Is there a gap in a qutrit chain with the moves 01 ↔ 10 and 11 ↔ 20?

Each site of an infinite chain has the states |0⟩, |1⟩, |2⟩, and H = Σhᵢ, where hᵢ acts on 2 consecutive sites as P₁ + P₂ + P₃, with orthogonal projectors on
P₁: 2|01⟩ − |10⟩
P₂: 2|11⟩ − 3|20⟩
P₃: |00⟩
Bound Δ, the infimum of the positive spectrum over all finite defects and domain walls between zero-energy states.

All bounds are rounded outwards (lower ones down, upper ones up). The percentage width comes from the printed bounds.

The moves conserve the count N(1) + 2N(2). Up to period 3, the repeating patterns on which no term acts are 2, 12 and 122.

Upper bounds. H maps a finite defect in such patterns only to other shapes and positions of it, and any positive level among these is at least Δ. A search of hundreds of defects for low levels gave these examples:
- …222 0 222… and …222 11 222… form a closed class, which stays in place. On it 13H = [[9,−6], [−6,4]]. Here there is 1 zero mode, and the next level is 1.
- …222 01 222…, …222 10 222…, …222 111 222… and …222 120 222… form a closed class, which stays in place. On it 65H = [[97,−26,−30,0], [−26,13,0,0], [−30,0,40,−30], [0,0,−30,45]]. Here there is 1 zero mode, and the next level is (65 − 2√685)/65 ≤ 0.1947.
- …222 00 222… belongs to a closed class of 9 shapes, which stays in place. Here the lowest level is at most 0.0275925.

On 3 sites, h₁+h₂ splits the strings on which it acts into connected classes:
000: 2
001 010 100: [[9,−2,0], [−2,5,−2], [0,−2,6]]/5, eigenvalues 3/5, 7/5, 2
002: 1
011 020 101 110 200: [[72,−30,−26,0,0], [−30,45,0,0,0], [−26,0,65,−26,0], [0,0,−26,33,−30], [0,0,0,−30,110]]/65, characteristic polynomial (x − 1)(4225x⁴ − 16900x³ + 20449x² − 7098x + 576), eigenvalues 0.117, 0.384, 1, 1.62, …
012 102 (and 2 more with this spectrum): [[4,−2], [−2,1]]/5, eigenvalues 0, 1
111 120 201 210: [[40,−30,−30,0], [−30,45,0,0], [−30,0,97,−26], [0,0,−26,13]]/65, characteristic polynomial x(x − 1)(845x² − 1690x + 297), eigenvalues 0, (65 − 2√685)/65, 1, (65 + 2√685)/65

Lower bounds. Let εₘ be the least nonzero level of m consecutive terms with open ends. Terms more than 1 apart commute, so their products are ≥ 0, and ‖h‖ ≤ 1. Squaring the block and adding its translates, as Knabe did, then gives Δ ≥ (mεₘ − 1)/(m − 1), which no length below makes positive. More flexibly, a semidefinite program makes Σᵢⱼhᵢhⱼ/(m − |i − j|) − γΣhᵢ/m + Y⊗1 − 1⊗Y ≥ 0 on the block, where Y acts on the excited states of m − 1 terms, within each class of strings that they connect. Over all translates Y cancels and only distant products are missing, so H² ≥ γH and Δ ≥ γ.
m | largest matrix | εₘ ≥ | in the class of | unknowns in Y | γ | seconds
2 | 5 | 0.1167 | 011 | 3 | fails (≈ −0.46) | 0.02
3 | 12 | 0.0275 | 1111 | 32 | fails (≈ −0.15) | 0.05
4 | 30 | 0.0275 | 11112 | 223 | 0.0251 | 0.3
5 | 76 | 0.0275 | 021111 | 1479 | 0.0275924 | 1
6 | 196 | 0.0275 | 0121111 | – | not run | 0.1

What mattered at m = 5. Each version of that inequality is limited by a worst block state (uncertified), whose products at distance 0, 1, … add up to about the best γ, in units of its energy. With Y = 0 it has 7, 21, 28, 31, 13% of its energy on successive terms (averaged over degenerate states), whereas Y forces equal shares.
version | % of its energy in the leading parts of h | products by distance | γ
Y = 0 | P₂: 47, P₁: 46, P₃: 7 | 1.000, −1.251, 0.051, ≈0, ≈0 | none
no products beyond distance 1 | P₂: 51, P₁: 48, P₃: 1 | 1.000, −1.060 | none
full | P₁: 47, P₂: 47, P₃: 6 | 1.0000, −1.0158, 0.0434, ≈0, ≈0 | 0.0275924

So 0.0275924 ≤ Δ ≤ 0.0275925, a width of under 0.001% of the upper bound.